How much frustration a ferromagnet on the frustrated bilayer Lieb lattice survives, J = (J₁, −1, −1, −1)

Spins 1/2 sit on the infinite frustrated bilayer Lieb lattice. Its 2D cell has six sites (A1, A2, B1 to B4), and B1(0,−1) is B1 shifted by (0,−1) cells. Each cell's 19 bonds form four symmetry classes:
class 1, J₁ > 0: A1–B1, A1–B1(0,−1), A1–B4, A1–B4(−1,0), A2–B2, A2–B2(0,−1), A2–B3, A2–B3(−1,0) (in a layer, making separate nets)
class 2, J₂ = −1: A1–A2 (rungs, making dimers)
class 3, J₃ = −1: B1–B2, B3–B4 (rungs, making dimers)
class 4, J₄ = −1: A1–B2, A1–B2(0,−1), A1–B3, A1–B3(−1,0), A2–B1, A2–B1(0,−1), A2–B4, A2–B4(−1,0) (diagonals between the layers, making separate nets)
H = Σ J Sᵢ·Sⱼ counts each bond once, with ħ = 1. Bound J₁*, the largest J₁ at which the fully polarized state is a ground state.

Bounds, including the single magnon's threshold, are rounded outwards (lower ones down, upper ones up). Gaps and percentages come from the printed bounds, but the figure after “at least” is the exact difference, rounded down.

Let p₁, p₂, p₃, p₄ average the singlet projector Π = 1/4 − S·S by class. A cell's energy exceeds the polarized state's by −8J₁p₁ + p₂ + 2p₃ + 8p₄. Three spins obey aΠ₁₂ + bΠ₂₃ ≥ Π₁₃/(1/a + 1/b) for a, b > 0, like conductances in series. The path A1–B2–B1 spans a class-1 bond. Sharing each ferromagnetic coupling among that path's symmetry copies gives 1/4 to its one class-3 bond and 1 to its one class-4 bond. So J₁* ≥ 1/(4 + 1) = 1/5.

To test a magnon, tilt the spins by small angles proportional to u = 0, 11, 10, 1, 1, 10 on A1, A2, B1, B2, B3, B4 in every cell. A bond's Π is then proportional to (Δu)², and by class Σ(Δu)² is 8 × 10² = 800, 121, 2 × 9² = 162 and 8 × 1² = 8. So J₁* ≤ (121 + 162 + 8)/800 = 291/800 = 0.36375.

Each of these optimized states lies below the polarized one for J₁ over its entry, by interval arithmetic.
state | J₁* ≤
six unentangled spins, repeated by (1,0) (0,1), with p₁ = 0.50 | 0.376
one 12-site cluster, repeated by (1,1) (1,−1), with p₁ = 0.51 | 0.319
one 12-site cluster joined by two 4-site gates, repeated by (1,0) (0,2), with p₁ = 0.52 | 0.319
A search for compact bound states of two, three or four magnons found none that beats one magnon.

Spread the coefficients of −8J₁p₁ + p₂ + 2p₃ + 8p₄ over a cluster to make an operator W, perhaps with added terms whose weights cancel over equivalent places. If W ≥ 0, then summing its symmetry copies shows that no state lies below the polarized one, so J₁* ≥ J₁. Here are six of 47 clusters tried with tuned weights, each the best trade-off of bound and simplicity in its size range, except IV, picked as a weaker contrast:
I, a class-3 bond with its four neighbours: B1, B2, A1, A2, A1(0,1), A2(0,1)
II, A1 with seven of its nine neighbours: A1, B1(0,−1), A2, B2(0,−1), B1, B2, B4, B4(−1,0)
III, a class-2 bond with its eight neighbours: A1, A2, B1, B2, B3, B4, B1(0,−1), B2(0,−1), B3(−1,0), B4(−1,0)
IV, a class-3 bond with its four neighbours and four further sites: B1, B2, A1, A2, A1(0,1), A2(0,1), B1(0,1), B1(0,−1), B2(0,1), B2(0,−1)
V, a triangle with eight of its nine neighbours and one further site: A1, B1, B2, A2, B1(0,−1), B2(0,−1), A1(0,1), B4, B4(−1,0), B3, B3(−1,0), A1(0,−1)
VI, a class-3 bond with its four neighbours and eight further sites: B1, B2, A1, A2, A1(0,1), A2(0,1), B3, B4, B3(−1,0), B3(0,1), B4(−1,0), B4(0,1), B3(−1,1), B4(−1,1)
The table has the best J₁ at which a search by Newton's method certified each, to 0.001, with the number of free weights in brackets.
cluster | sites | equal weights | tuned weights | added pair terms | added four-site terms | gap relative to 0.319 | seconds
I | 6 | 0.300 | none free | none free | none free | 6.0% | <0.1
II | 8 | 0.272 | 0.304 (4) | 0.304 (6) | 0.308 (25) | 3.4% | 1
III | 10 | 0.308 | none free | none free | none free | 3.4% | 0.5
IV | 10 | 0.303 | 0.307 (3) | none free | 0.307 (13) | 3.8% | 0.7
V | 12 | 0.303 | 0.309 (9) | 0.309 (15) | not run | 3.1% | 3
VI | 14 | 0.307 | 0.310 (3) | none free | not run | 2.8% | 2

At J₁ = 0.3, number the sites of II from 1 to 8 and share out these weights evenly:
Π, class 1, total −2.4: −1.14 over 1–2, 1–5; −0.16 over 1–7, 1–8; −1.1 over 3–4, 3–6
Π, class 2, total 1: 1 over 1–3
Π, class 3, total 2: 2 over 2–4, 5–6
Π, class 4, total 8: 3.32 over 1–4, 1–6; 4.35 over 2–3, 3–5; 0.33 over 3–7, 3–8
Interval Cholesky factorization proves W ≥ 0.018 outside the polarized multiplet, where it vanishes, so J₁* ≥ 0.3. The table's 0.304 comes from a separate certificate at that J₁, with the weights tuned to seven decimals.

The best lower bound is the table's entry for VI with tuned weights, whose certificate isn't printed. So 0.310 ≤ J₁* ≤ 0.319. Cluster VI closes 92% of the distance from 0.2 to 0.319. The softest single magnon found would put the threshold at 0.364, which the state of one 12-site cluster proves too high by at least 0.044.